Ternary alloy on the diamond lattice: how to share the energy among clusters

The infinite diamond lattice has sites (0,0,0), (1,1,1), repeated with periods (2,2,0), (2,0,2) and (0,2,2), with metric R² = x² + y² + z². Each site holds an atom X, Y or Z. An X or Y has the energy −μ, and a pair of them has V, labelled by its symmetry class and species. Z has no energy.

class | R² | example | pairs per site
1 | 3 | (0,0,0) to (1,1,1) | 2
3 | 11 | (0,0,0) to (−3,1,1) | 6

Bound the ground-state energy per site, E₀, for (V₁_XX, V₁_YY, V₁_XY, V₃_XX, V₃_YY, V₃_XY, μ_X, μ_Y) = (−4, 2, 2, 1, 2, 1, 1, 7), (4, −2, −2, 1, 1, 1, 8, 3) and (−5, 2, 4, 2, −1, −2, 1, 3).

With θ and P the fractions of sites and of ordered pairs that hold those species, the energy per site is E = 2V₁_XX P₁_XX + 2V₁_YY P₁_YY + 4V₁_XY P₁_XY + 6V₃_XX P₃_XX + 6V₃_YY P₃_YY + 12V₃_XY P₃_XY − μ_X θ_X − μ_Y θ_Y. If a cluster's energy ε averages to E over its symmetry images, then E₀ ≥ min ε. Equal shares divide each coefficient by the number of such terms in the cluster. Optimized shares, from a linear program, move weight between terms that are congruent under the lattice's symmetries. Consistent marginals also allow differences of congruent products that are not in H, which average to zero too. Every bound is checked exactly on all states. The clusters need not be nested, and a site's letter also stands for its value.

sites | cluster | terms in θ_X, θ_Y, P₁_XX, P₁_YY, P₁_XY, P₃_XX, P₃_YY, P₃_XY | states up to symmetry
4 | a (2,−2,0), b (0,0,0), c (3,−1,1), d (1,1,1) | 4, 4, 2, 2, 4, 2, 2, 4 | 27
6 | a (1,−1,−1), b (2,−2,0), c (0,0,0), d (3,−1,1), e (1,1,1), f (2,0,2) | 6, 6, 6, 6, 12, 3, 3, 6 | 92
8 | a (1,−1,−1), b (3,1,−1), c (2,−2,0), d (0,0,0), e (3,−1,1), f (1,1,1), g (0,−2,2), k (2,0,2) | 8, 8, 6, 6, 12, 9, 9, 18 | 771

The 4-site cluster can be checked by hand. The table below lists its states up to symmetry, with their sums of the terms in θ_X, θ_Y, P₁_XX, P₁_YY, P₁_XY, P₃_XX, P₃_YY, P₃_XY, and their energies.
For (−4, 2, 2, 1, 2, 1, 1, 7), equal shares for (θ_X, θ_Y, P₁_XX, P₁_YY, P₁_XY, P₃_XX, P₃_YY, P₃_XY) are (−1/4, −7/4, −4, 2, 2, 3, 6, 3), which gives ε₁ ≥ −9/2.
For (4, −2, −2, 1, 1, 1, 8, 3), equal shares are (−2, −3/4, 4, −2, −2, 3, 3, 3), which gives ε₂ ≥ −19/4.
For (−5, 2, 4, 2, −1, −2, 1, 3), equal shares are (−1/4, −3/4, −5, 2, 4, 6, −3, −6), which gives ε₃ ≥ −17.

abcd | sums of its terms | 4ε₁ | 4ε₂ | 4ε₃
ZZZZ | 0, 0, 0, 0, 0, 0, 0, 0 | 0 | 0 | 0
ZZZX | 1, 0, 0, 0, 0, 0, 0, 0 | −1 | −8 | −1
ZZZY | 0, 1, 0, 0, 0, 0, 0, 0 | −7 | −3 | −3
ZZXX | 2, 0, 0, 0, 0, 0, 0, 0 | −2 | −16 | −2
ZZXY | 1, 1, 0, 0, 0, 0, 0, 0 | −8 | −11 | −4
ZZYY | 0, 2, 0, 0, 0, 0, 0, 0 | −14 | −6 | −6
ZXZX | 2, 0, 1, 0, 0, 0, 0, 0 | −18 | 0 | −22
ZXZY | 1, 1, 0, 0, 1, 0, 0, 0 | 0 | −19 | 12
ZXXZ | 2, 0, 0, 0, 0, 1, 0, 0 | 10 | −4 | 22
ZXXX | 3, 0, 1, 0, 0, 1, 0, 0 | −7 | 4 | 1
ZXXY | 2, 1, 0, 0, 1, 1, 0, 0 | 11 | −15 | 35
ZXYZ | 1, 1, 0, 0, 0, 0, 0, 1 | 4 | 1 | −28
ZXYX | 2, 1, 1, 0, 0, 0, 0, 1 | −13 | 9 | −49
ZXYY | 1, 2, 0, 0, 1, 0, 0, 1 | 5 | −10 | −15
ZYZY | 0, 2, 0, 1, 0, 0, 0, 0 | −6 | −14 | 2
ZYXX | 2, 1, 0, 0, 1, 0, 0, 1 | 11 | −15 | −13
ZYXY | 1, 2, 0, 1, 0, 0, 0, 1 | 5 | −10 | −23
ZYYZ | 0, 2, 0, 0, 0, 0, 1, 0 | 10 | 6 | −18
ZYYX | 1, 2, 0, 0, 1, 0, 1, 0 | 17 | −10 | −3
ZYYY | 0, 3, 0, 1, 0, 0, 1, 0 | 11 | −5 | −13
XXXX | 4, 0, 2, 0, 0, 2, 0, 0 | −12 | 24 | 4
XXXY | 3, 1, 1, 0, 1, 1, 0, 1 | 6 | 5 | −10
XXYY | 2, 2, 0, 0, 2, 0, 0, 2 | 24 | −14 | −24
XYXY | 2, 2, 1, 1, 0, 0, 0, 2 | 0 | 10 | −68
XYYX | 2, 2, 0, 0, 2, 1, 1, 0 | 36 | −14 | 36
XYYY | 1, 3, 0, 1, 1, 0, 1, 1 | 30 | −9 | −22
YYYY | 0, 4, 0, 2, 0, 0, 2, 0 | 36 | −4 | −20

For (−4, 2, 2, 1, 2, 1, 1, 7), take species Y where x ≡ 1 mod 2; otherwise species Z (2-site cell). Its moments (θ_X, θ_Y, P₁_XX, P₁_YY, P₁_XY, P₃_XX, P₃_YY, P₃_XY) are (0, 1/2, 0, 0, 0, 0, 0, 0), so E₀ ≤ −7/2. The table gives a lowest state of each cluster under equal shares, and its lower bounds. Gaps, in brackets, are relative to the ordering energy (a uniformly random configuration’s energy minus this one’s), 10/9 + 7/2 = 83/18. Consistent marginals gain nothing over optimized shares on these clusters. An entry “same” repeats the bound to its left.

sites | lowest state | equal | optimized
4 | ZXZX | −9/2 (22%) | same
6 | ZYYZZY | −7/2 | same
8 | XZXXXXZX | −27/4 (70%) | −7/2

So E₀ = −7/2. On 8 sites equal shares pick XZXXXXZX, which, averaged over the cluster's symmetries, gives ⟨aˣkˣ⟩ = 1 but ⟨aˣgˣ⟩ = 0 (aˣ is 1 if a holds X, and otherwise 0), although these are congruent.

For (4, −2, −2, 1, 1, 1, 8, 3), take species X where x ≡ 1 mod 2; otherwise species Z (2-site cell). Its moments are (1/2, 0, 0, 0, 0, 0, 0, 0), so E₀ ≤ −4. Gaps, in brackets, are relative to the ordering energy, −13/9 + 4 = 23/9.

sites | lowest state | equal | optimized | marginals
4 | ZXZY | −19/4 (29%) | same | same
6 | ZZZXXY | −9/2 (20%) | same | same
8 | XZYYXXZY | −49/8 (83%) | −41/10 (3.9%) | −4

So E₀ = −4. On 8 sites equal shares pick XZYYXXZY, which gives ⟨bʸ⟩ = 0 but ⟨aʸ⟩ = 1/2. On 8 sites optimized shares still allow ZXZZXXYY (3/5), XZYYXXZY (1/5) and XXYYXXZY (1/5), which give ⟨aʸeʸfʸ⟩ = 1/5 but ⟨aʸbʸeʸ⟩ = 0.

For (−5, 2, 4, 2, −1, −2, 1, 3), take species Y where x + y − z ≡ 0, 1 mod 8; otherwise species X (4-site cell). Its moments are (1/2, 1/2, 3/8, 3/8, 1/8, 1/8, 1/8, 3/8), so E₀ ≤ −21/2. Gaps, in brackets, are relative to the ordering energy, −20/9 + 21/2 = 149/18.

sites | lowest state | equal | optimized | marginals
4 | XYXY | −17 (79%) | same | same
6 | XXXYYY | −40/3 (34%) | same | same
8 | XYXXXXYX | −31/2 (60%) | −95/9 (0.67%) | −21/2

So E₀ = −21/2. On 8 sites optimized shares still allow XYXXYYYY (2/3) and YXYYYYXY (1/3), which give ⟨aʸbˣcʸeˣfʸ⟩ = 0 but ⟨aʸbʸcʸeˣfˣ⟩ = 1/9.

The linear programs for the two largest clusters took 0.05 s on 6 sites and 0.3 s on 8 sites.